Handy–Bessis bounds for the potential 4x⁶ on −1 < x < 1

A particle is held in −1 < x < 1 by hard walls, where ψ = 0. It has H = ½p² + V, with V = 4x⁶ and ħ = m = 1. Bound the lowest level, E₀.

Bounds, including derived ones, are rounded outwards (lower ones down, upper ones up). Widths come from the printed numbers.

The lowest state has no node, so μₜ = ∫xᵗψ dx are the moments of a positive measure. For a test function h, (H − E)h = R with
  R = −0.5h″ + (4x⁶ − E)h.
At E = E₀, ∫Rψ dx = −σh(−1) − σh(1), where σ = 0.5|ψ′| at x = 1. Taking h = xᵗ for even t gives
  4μₜ₊₆ − Eμₜ − 0.5t(t − 1)μₜ₋₂ + 2σ = 0
With μ₀ = 1, in terms of E, μ₂, μ₄ and μ₆,
  σ = 0.5E − 2μ₆
  μ₈ = 0.25 − 0.25E + 0.25Eμ₂ + μ₆
  μ₁₀ = −0.25E + 1.5μ₂ + 0.25Eμ₄ + μ₆
  μ₁₂ = −0.25E + 3.75μ₄ + μ₆ + 0.25Eμ₆
  μ₁₄ = (−3E − E² + E²μ₂ + 128μ₆ + 4Eμ₆)/16

Their Hankel matrix must be positive, also when weighted by 1 − x². For instance,
  μ₄μ₈ − μ₆² = 0.25μ₄ − 0.25Eμ₄ + 0.25Eμ₂μ₄ + μ₄μ₆ − μ₆² ≥ 0
  μ₆μ₁₀ − μ₈² = (−1 + 2E − E² − 2Eμ₂ + 2E²μ₂ − 8μ₆ + 4Eμ₆ − E²μ₂² + 24μ₂μ₆ − 8Eμ₂μ₆ + 4Eμ₄μ₆)/16 ≥ 0
Where that fails, some h has R > 0 and is not negative at a wall, which the integral above forbids at E₀. At E = 0.9,
  h = −x² + 1.06
  h″ = −2
  R = −4x⁸ + 4.24x⁶ + 0.9x² + 0.046
R is positive for −1 < x < 1, with minimum 0.046 at x = 0. As h > 0 too, the local energy E + R/h exceeds E, and E₀ > 0.9 (Barta).
At E = 1.22,
  h = −x⁶ + 10x⁴ − 46x² + 37.3
  h″ = −30x⁴ + 120x² − 92
  R = −4x¹² + 40x¹⁰ − 184x⁸ + 150.42x⁶ + 2.8x⁴ − 3.88x² + 0.494
R is positive for −1 < x < 1, with minimum 0.26 at x ≈ ±0.306. Also h > 0, so E₀ > 1.22.
At E = 1.34,
  h = −x⁴ + 4x² − 2.99
  h″ = −12x² + 8
  R = −4x¹⁰ + 16x⁸ − 11.96x⁶ + 1.34x⁴ + 0.64x² + 0.0066
R is positive for −1 < x < 1, with minimum 0.0066 at x = 0. Here h(1) = 0.01, and h changes sign just inside the walls. Kept only where h < 0, so that hR < 0, the test function is a trial state of energy below E, so E₀ < 1.34.
The table has the best bounds found as more moments are used, each with an exactly checked h. Diagonalization guides the search for E. The interval's width is relative to the first excitation energy, E₁ − E₀ ≈ 3.85.

moments up to | largest parity block | E₀ | width | seconds
x⁶ | 2 | ≥ −0.1 | — | 0.04
x⁸ | 3 | ≥ 0.99 | — | 0.05
x¹⁰ | 3 | [1.19, 1.329] | 0.036 | 0.05
x¹² | 4 | [1.24, 1.320] | 0.021 | 0.06
x¹⁴ | 4 | [1.288, 1.312] | 0.0062 | 0.05
x¹⁶ | 5 | [1.3014, 1.3040] | 6.8×10⁻⁴ | 0.06
x²⁰ | 6 | [1.302435, 1.302488] | 1.4×10⁻⁵ | 0.07
x²⁴ | 7 | [1.30246643, 1.30246683] | 1.0×10⁻⁷ | 0.09

With moments up to x¹⁰: without the matrix weighted by 1 − x², only E₀ ≥ 0.8 is found.

Let E* be the lowest level for odd states. With test functions x h,
  R = −0.5h″ − x⁻¹h′ + (4x⁶ − E)h
  4μₜ₊₆ − Eμₜ − 0.5t(t + 1)μₜ₋₂ + 2σ = 0
  σ = 0.5E − 2μ₆
  μ₈ = 0.75 − 0.25E + 0.25Eμ₂ + μ₆
  μ₁₀ = −0.25E + 2.5μ₂ + 0.25Eμ₄ + μ₆
At E = 5.07,
  h = −x⁶ + 5x⁴ − 9.7x² + 5.702
  h′ = −6x⁵ + 20x³ − 19.4x
  h″ = −30x⁴ + 60x² − 19.4
  R = −4x¹² + 20x¹⁰ − 38.8x⁸ + 27.878x⁶ − 4.35x⁴ − 0.821x² + 0.19086
R is positive for −1 < x < 1, with minimum 0.015 at x ≈ ±0.482. Also h > 0, so E* > 5.07.
At E = 5.2,
  h = x⁶ − 5.4x⁴ + 10.44x² − 6.037
  h′ = 6x⁵ − 21.6x³ + 20.88x
  h″ = 30x⁴ − 64.8x² + 20.88
  R = 4x¹² − 21.6x¹⁰ + 41.76x⁸ − 29.348x⁶ + 7.08x⁴ − 0.288x² + 0.0724
R is positive for −1 < x < 1, with minimum 0.018 at x ≈ ±0.743. Here h(1) = 0.003, and h changes sign just inside the walls, so E* < 5.2.
Moments up to x²⁴ put E* in [5.15273118, 5.15273193], and E* − E₀ in [3.85026435, 3.85026550].